Certified correlations of the spin-(½, 3/2, 3/2, ½) Heisenberg chain of linked three-pointed stars

Each cell n ∈ ℤ has spins aₙ, bₙ, cₙ and dₙ of lengths ½, 3/2, 3/2 and ½ (ħ = 1), and

H = Σₙ [−aₙ·bₙ − bₙ·cₙ − bₙ·dₙ + 0.25 dₙ·aₙ₊₁].

Bound the mean of O = dₙ·bₙ₊₁, averaged over n, in every ground state, and then other correlations.

Bounds, including those on probabilities, are rounded outwards (lower ones down, upper ones up). Widths and probabilities come from the printed bounds.

The spectrum of O runs from −1.25 to 0.75. A matrix-product state of bond dimension χ = 48 has energy at most U = −3.8239 per cell. A ground state of H is a trial state for H + tΣₙO, so if that operator's energy is at least L(t), then t⟨O⟩ ≥ L(t) − U.

For t = 0.25, that operator is the sum of the translates of

K = −a₂·b₂ − b₂·c₂ − b₂·d₂ + 0.16 d₁·a₂ + 0.09 d₂·a₃ + 0.25 d₁·b₂.

The lowest sectors of K begin at −4.073 for total spin 3, −4.021 for 4 and −3.5 for 5. So ⟨O⟩ ≥ (−4.073 + 3.8239)/0.25 ≥ −0.997.

For t = −0.25, take

K = −a₂·b₂ − b₁·c₁ − b₁·d₁ + 0.25 d₁·a₂ − 0.25 d₁·b₂.

The lowest sectors of K begin at −3.724 for total spin 7/2, −3.797 for 9/2 and −3.875 for 11/2. So ⟨O⟩ ≤ (−3.875 + 3.8239)/(−0.25) ≤ 0.205.

Averaged over translations, any state's density matrix on the consecutive sites a₁, b₁, c₁, d₁, a₂, b₂, c₂, d₂ (written a₁…d₂) has equal marginals on its first and last four spins. Minimizing the energy over all such matrices, at round values of t picked with hindsight from the optimization below, gives:

t | L(t) | ⟨O⟩
−0.2 | −3.8376 | ≤ 0.069
−0.1 | −3.7626 | ≤ −0.613
−0.05 | −3.7869 | ≤ −0.740
0.2 | −4.0221 | ≥ −0.991
0.5 | −4.319 | ≥ −0.991
1 | −4.838 | ≥ −1.015

With t optimized for each side (in places only coarsely), and shown rounded, the interval closes as follows. Each row rests on separate certificates, which are not printed. Widths are fractions of the operator's spectral range.

best cluster tried of each length, by L(0) | L(0) | best t found (lower, upper) | ⟨O⟩ | width | time
b₁…b₂ | −3.836 | 0.343, −0.0857 | −1.048 to −0.798 | 13% | 0.8 s
d₁…a₃ | −3.8331 | 0.299, −0.072 | −0.994 to −0.759 | 12% | 0.3 s
c₁…a₃ | −3.8330 | 0.328, −0.084 | −0.985 to −0.799 | 9.3% | 1 s
a₁…d₂ | −3.8330 | 0.33, −0.083 | −0.985 to −0.809 | 8.8% | 5 s

Without any U, a₁…d₂ allows −1.25 to 0.75; with U = −3.812 (χ = 1), −1.013 to −0.667; with U = −3.8186 (χ = 2), −0.999 to −0.746; with U = −3.8223 (χ = 4), −0.989 to −0.790.

The same method bounds other means. The last two columns, from the density matrix that gives L(0) and from the trial state, are uncertified.

operator | spectral range | proved on a₁…d₂ | width | at L(0) | trial state
aₙ·bₙ | 2 | 0.734 to 0.75 | 0.80% | 0.748 | 0.747
bₙ·cₙ | 6 | 2.239 to 2.25 | 0.18% | 2.250 | 2.250
dₙ·aₙ₊₁ | 1 | −0.403 to −0.295 | 11% | −0.351 | −0.318
(bₙ·cₙ)² | 13.5 | 5.046 to 5.075 | 0.21% | 5.062 | 5.062
cₙ·dₙ | 2 | 0.732 to 0.75 | 0.90% | 0.747 | 0.747
cₙ·aₙ₊₁ | 2 | −0.991 to −0.792 | 10% | −0.918 | −0.817
dₙ·bₙ₊₁ | 2 | −0.985 to −0.809 | 8.8% | −0.927 | −0.828
aₙ·dₙ | 1 | 0.235 to 0.25 | 1.5% | 0.248 | 0.247
cₙ·bₙ₊₁ | 6 | −2.912 to −2.234 | 11% | −2.822 | −2.460

These averages over n have consequences. The spins aₙ and bₙ add up to 1 with mean probability 0.0 to 0.8%. The spins dₙ and aₙ₊₁ are entangled for at least some n, as −0.295 < −0.25, the limit for separable states, and form a singlet with mean probability 54.5 to 65.3%. The spins cₙ and aₙ₊₁ are entangled for at least some n, as −0.792 < −0.75. The spins dₙ and bₙ₊₁ are entangled for at least some n, as −0.809 < −0.75.